Glauber dynamics of the Blume–Capel model on the square lattice

Every site of the square lattice (each site has 4 neighbours) has a spin +, 0 or −. A configuration's weight has a factor 2/3 per bond that is ++ or −− (its inverse if +−). At rate 1 each site is redrawn given the rest. Bound the generator's least nonzero decay rate Δ, for all large periodic systems whose sides are multiples of 6 cells.

All bounds and ranges are rounded outwards (lower limits down, upper ones up). The percentage width comes from the printed bounds.

Dobrushin's bound. A one-site difference between two coupled copies heals at rate 1. It spreads to a neighbour no faster than its influence, the total variation by which it changes that neighbour's law. So Δ ≥ 1 − Σ influence. Throughout, outside neighbours are treated as independent, even if shared or adjacent, which only adds cases. A site's law, as one neighbour (the partner) changes, with one row for each value of its odds, up to symmetry:
other neighbours | odds +:0:− without the partner | odds if the partner is +, 0, − | influence (decimals rounded up)
+0− | 1:1:1 | 4:6:9, 1:1:1, 9:6:4 | 5/19
++− | 4:6:9 | 16:36:81, 4:6:9, 1:1:1 | 110/399
++0 | 16:36:81 | 64:216:729, 16:36:81, 4:6:9 | 0.2489
+++ | 64:216:729 | 256:1296:6561, 64:216:729, 16:36:81 | 1620/8113
Here 1 − (4·110/399) is about −0.10, so it fails.

Pairs. Minus the generator is a sum H of projectors hₓ = 1 − (conditional average over site x), which commute unless adjacent, so H² ≥ H + Σ{h,h′} over bonds. Also {h,h′} ≥ −c(h + h′), with c the two sites' maximal correlation given the rest. The largest distinct values:
their odds without each other | joint weights | c²
16:36:81, 4:6:9 | [[64,144,324], [216,324,486], [729,729,729]] | 0.0501
16:36:81, 1:1:1 | [[64,96,144], [216,216,216], [729,486,324]] | 0.0520
4:6:9, 4:6:9 | [[16,36,81], [36,54,81], [81,81,81]] | 0.0608
4:6:9, 1:1:1 | [[16,24,36], [36,36,36], [81,54,36]] | 0.0643
4:6:9, 9:6:4 | [[16,16,16], [36,24,16], [81,36,16]] | 0.0585
1:1:1, 1:1:1 | [[4,6,9], [6,6,6], [9,6,4]] | 25/361
So c ≤ 5/19. Then 1 − (4·5/19) is −1/19, so it fails.

The coefficient of h may depend on the other sites, which h leaves alone. An exact check shows {h,h′} + ah + a′h′ ≥ 0 with these a, listed by the site's odds without its partner, for partner +, 0, −:
64:216:729 → 0.244, 0.177, 0.141; 81:36:16 → 0.193, 0.209, 0.266; 729:216:64 → 0.141, 0.177, 0.244; 16:36:81 → 0.266, 0.209, 0.193; 4:6:9 → 0.278, 0.233, 0.244; 9:6:4 → 0.244, 0.233, 0.278; 1:1:1 → 0.274, 0.244, 0.274
Over its bonds, a site's a add up, for example, to 0.193 + 0.233 + 2·0.274 = 0.974 amid ++0−; 2·0.244 + 2·0.244 = 0.976 amid ++−−; 3·0.233 + 0.274 = 0.973 amid +000; 0.244 + 0.244 + 2·0.244 = 0.976 amid +00−; 0.193 + 0.233 + 2·0.274 = 0.974 amid +0−−; 4·0.244 = 0.976 amid 0000; 3·0.233 + 0.274 = 0.973 amid 000−. The largest possible sum is 0.976, so Δ ≥ 0.024.

Clusters. A semidefinite program shares the products in H² among the bonds and the connected sets of k sites, so that each set's Σb{h,h′} + Σah is ≥ 0 for every boundary. Then Δ ≥ 1 − Σa, summed over the sets that contain a site.
k | shapes | boundary cases | Δ ≥ (each a constant) | Δ ≥ (each a depends on the neighbours) | unknowns in the latter | seconds
2 | 1 | 28 | fails (≈ −0.053) | 0.0277 | 21 | 0.05
3 | 1 | 168 | fails (≈ −0.026) | 0.0520 | 74 | 3
Without the positive products of non-neighbours, k = 3 gives 0.0465.

Upper bound. Δ ≤ ⟨H²⟩/⟨H⟩ for any test function. Take Σεₓuₓ, with u = 1, 0, −1 on +, 0, − and ε alternating in sign. With dₓ = hₓuₓ, the ratio is 1 + 2Σ_bonds Re(ε*ε′)⟨dd′⟩/Σ_sites |ε|²⟨d²⟩. Each average lies between its extremes over all boundary conditions of a surrounding patch:
patch | ⟨d²⟩ | ⟨dd′⟩ | Δ ≤
8 sites (0.05 s) | 0.402 to 0.564 | 0.073 to 0.132 | 0.483
10 sites (0.1 s) | 0.422 to 0.547 | 0.078 to 0.128 | 0.430
12 sites (0.6 s) | 0.434 to 0.543 | 0.084 to 0.124 | 0.382
Per cell, the last is 1 + (−4·0.084)/(0.543). So 0.0520 ≤ Δ ≤ 0.382, a width of 86% of the upper bound.